A particle in a convex quadrilateral

The vertices are A(0, 0), B(3, 0), C(4, 2) and D(1, 1). Bound the lowest eigenvalue λ of the continuum −∇² with hard walls.

Bounds are rounded outwards (lower ones down, upper ones up), and mean energies are rounded up. Gaps and errors come from the printed bounds.

Each side has a linear function d that vanishes on it, and a point's distance from it is d/|∇d|.

side | function | length | value at (5/2, 3/4) | length/distance
AB | d₁ = y | 3 | 3/4 | 4
BC | d₂ = y + 6 − 2x | √5 | 7/4 | 20/7
CD | d₃ = x + 2 − 3y | √10 | 9/4 | 40/9
DA | d₄ = x − y | √2 | 7/4 | 8/7

The area is S = 4, the perimeter P = 9.8126, and the last column adds up to Q = 12.4444. As 5d₁ + d₂ + 2d₃ = 10, the inradius is R ≤ 10/(5 + √5 + 2√10) ≤ 0.7375. With j = 2.4048255… the first zero of J₀, the classical inequalities for convex regions give:

name | inequality | bound
Hersch | λ ≥ (π/2R)² | 4.536
Makai | λ ≥ (πP/4S)² | 3.712
Faber–Krahn | λ ≥ πj²/S | 4.542
Pólya–Szegő | λ ≤ j²Q/2S | 8.997
Pólya | λ ≤ (πP/2S)² | 14.85

Next, |∇ψ|² = (∂yψ)² + (∂xψ)². The longest chords in these directions are (5/3)×(0, 1) (between B and (3, 5/3)) and 3×(1, 0) (between B and A). On a chord t×v, the squared derivative along v costs at least π²/t², so λ ≥ π²(9/25 + 1/9) ≥ 4.649.

Barta's bound is the infimum of −∇²φ/φ for a positive φ. With φ = d₁^0.8 d₂^0.5 d₃ that ratio is

0.16/d₁² + 1.25/d₂² − 0.8/(d₁d₂) + 4.8/(d₁d₃) + 5/(d₂d₃).

Exact Bernstein coefficients on 13 triangles show it to be at least 4.15. At (2.5, 0.7), where d = (0.7, 1.7, 2.4, 1.8), it is 4.169. This bound is below Faber–Krahn's.

Crouzeix–Raviart elements prove λ₂ ≥ 11.4, so Temple's bound is mean − variance/(11.4 − mean). The trial states are d₁d₂d₃d₄ times a polynomial. The mean energy and variance below belong to the polynomial that is best for Temple, and Rayleigh's upper bound has its own.

degree | terms | mean | variance | Temple | Rayleigh | gap/Rayleigh | time
0 | 1 | 7.687 | 31.6 | no bound | 7.687 | – | 7 ms
1 | 3 | 7.691 | 30.3 | no bound | 7.674 | – | 8 ms
2 | 6 | 7.038 | 6.27 | 5.600 | 6.986 | 20% | 10 ms
4 | 15 | 7.094 | 2.44 | 6.527 | 6.934 | 5.9% | 20 ms
6 | 28 | 7.282 | 2.09 | 6.774 | 6.928 | 2.2% | 30 ms
8 | 45 | 7.326 | 2.02 | 6.830 | 6.9263 | 1.4% | 50 ms

Lehmann–Goerisch with 501 quintic finite-element functions gives 6.924721 ≤ λ ≤ 6.924724. Measured from the latter, Temple's error at degree 8 is about 60 times Rayleigh's. At D, with 153.4°, ψ grows as r^1.17, but these polynomials as r².